Is there a gap in a four-state chain with the moves 02 ↔ 23, 11 ↔ 12, 21 ↔ 22 and 30 ↔ 33?

Each site of an infinite chain has the states |0⟩, |1⟩, |2⟩, |3⟩, and H = Σhᵢ, where hᵢ acts on 2 consecutive sites as P₁ + P₂ + P₃ + P₄ + P₅, with orthogonal projectors on
P₁: 3|02⟩ − 2|23⟩
P₂: |11⟩ − 2|12⟩
P₃: |21⟩ − 2|22⟩
P₄: |30⟩ − 3|33⟩
P₅: the span of |00⟩, |13⟩
Bound Δ, the infimum of the positive spectrum over all finite defects and domain walls between zero-energy states.

All bounds are rounded outwards (lower ones down, upper ones up). The percentage width comes from the printed bounds, as does the percentage after “at least”, which is rounded down.

The moves conserve the count N(1) + N(2). Up to period 3, the repeating patterns on which no term acts are 01, 031 and 032.

Upper bounds. H maps a finite defect in such patterns only to other shapes and positions of it, and any positive level among these is at least Δ. A search of hundreds of defects for low levels gave these examples:
- …0101 100 0101… and …0101 200 0101… form a closed class, which stays in place. On it 5H = [[11,−2], [−2,14]]. Here the lowest level is 2.
- …1010 0101… cannot move. On it H = 1.
- …1010 30 0101…, …1010 33 0101…, …1010 333 1010… and …1010 303 1010… form a closed class, which stays in place. On it 10H = [[11,−3,0,0], [−3,10,−3,0], [0,−3,18,−3], [0,0,−3,1]]. Here the lowest level is at most 0.04549, a root of 1000x⁴ − 4000x³ + 5000x² − 2000x + 81.
- …032032 3 0101… reaches more than 1000 shapes. Keeping 3, 10, 40, 200, 1000 of them, always adding the narrowest neighbour (widths up to 2, 3, 5, 6, 7), and minimizing ⟨H²⟩/⟨H⟩, which ignores zero modes, gives Δ ≤ 0.711, 0.0428, 0.0043528, 0.00435204, 0.00435204.

On 3 sites, h₁+h₂ splits the strings on which it acts into connected classes. Those with the lowest nonzero levels are:
001 (and 7 more with this spectrum): 1
002 020 023 230 233: [[220,0,−60,0,0], [0,90,0,−60,0], [−60,0,130,0,−60], [0,−60,0,53,−39], [0,0,−60,−39,157]]/130, characteristic polynomial (x − 1)(10985x⁴ − 43940x³ + 52585x² − 17290x + 72), eigenvalues 0.00422, 0.529, 1, 1.47, …
011 012 (and 6 more with this spectrum): [[1,−2], [−2,4]]/5, eigenvalues 0, 1
021 022 231 232: [[58,−26,−30,0], [−26,97,0,−30], [−30,0,20,0], [0,−30,0,20]]/65, characteristic polynomial x(x − 1)(13x² − 26x + 4), eigenvalues 0, (13 − 3√13)/13, 1, (13 + 3√13)/13
102 113 123 (and 1 more with this spectrum): [[45,0,−30], [0,78,−26], [−30,−26,72]]/65, characteristic polynomial (x − 1)(65x² − 130x + 36), eigenvalues (65 − √1885)/65, 1, (65 + √1885)/65
300 303 330 333: [[11,0,−3,0], [0,1,0,−3], [−3,0,10,−3], [0,−3,−3,18]]/10, characteristic polynomial 1000x⁴ − 4000x³ + 5000x² − 2000x + 81, eigenvalues 0.0455, 0.702, 1.30, 1.95
302 323 332: [[103,−60,−39], [−60,40,0], [−39,0,117]]/130, characteristic polynomial x(130x² − 260x + 121), eigenvalues 0, 0.737, 1.26

Lower bounds. Let εₘ be the least nonzero level of m consecutive terms with open ends. Terms more than 1 apart commute, so their products are ≥ 0, and ‖h‖ ≤ 1. Squaring the block and adding its translates, as Knabe did, then gives Δ ≥ (mεₘ − 1)/(m − 1), which no length below makes positive. More flexibly, a semidefinite program makes Σᵢⱼhᵢhⱼ/(m − |i − j|) − γΣhᵢ/m + Y⊗1 − 1⊗Y ≥ 0 on the block, where Y acts on the excited states of m − 1 terms, within each class of strings that they connect. Over all translates Y cancels and only distant products are missing, so H² ≥ γH and Δ ≥ γ.
m | largest matrix | εₘ ≥ | in the class of | unknowns in Y | γ | seconds
2 | 5 | 0.00421 | 002 | 6 | fails (≈ −0.91) | 0.04
3 | 14 | 0.00417 | 3002 | 77 | fails (≈ −0.047) | 0.1
4 | 50 | 0.00417 | 03002 | 671 | 0.0043476 | 1
5 | 146 | 0.00417 | 103002 | 6034 | 0.00435167 | 45

What mattered at m = 4. Each version of that inequality is limited by a worst block state (uncertified), whose products at distance 0, 1, … add up to about the best γ, in units of its energy. With Y = 0 it has ≈0, 2, 51, 47% of its energy on successive terms, whereas Y forces equal shares.
version | % of its energy in the leading parts of h | products by distance | γ
Y = 0 | P₁: 61, P₅: 30, P₄: 9 | 1.000, −1.337, 0.020, ≈0 | none
no products beyond distance 1 | P₄: 77, P₁: 18, P₅: 4, P₃: 1 | 1.000, −1.155 | none
full | P₁: 64, P₅: 27, P₄: 7, P₃: 2 | 1.0000, −1.0542, 0.0584, 0.0002 | 0.0043476

So 0.00435167 ≤ Δ ≤ 0.00435204, a width of 0.0085% of the upper bound. The level ε₅ ≤ 0.00418, with ≈0, ≈0, 1, 51, 48% of its energy on successive terms (averaged over its degenerate states), lies at least 3.9% below Δ: the ends put it inside the bulk gap.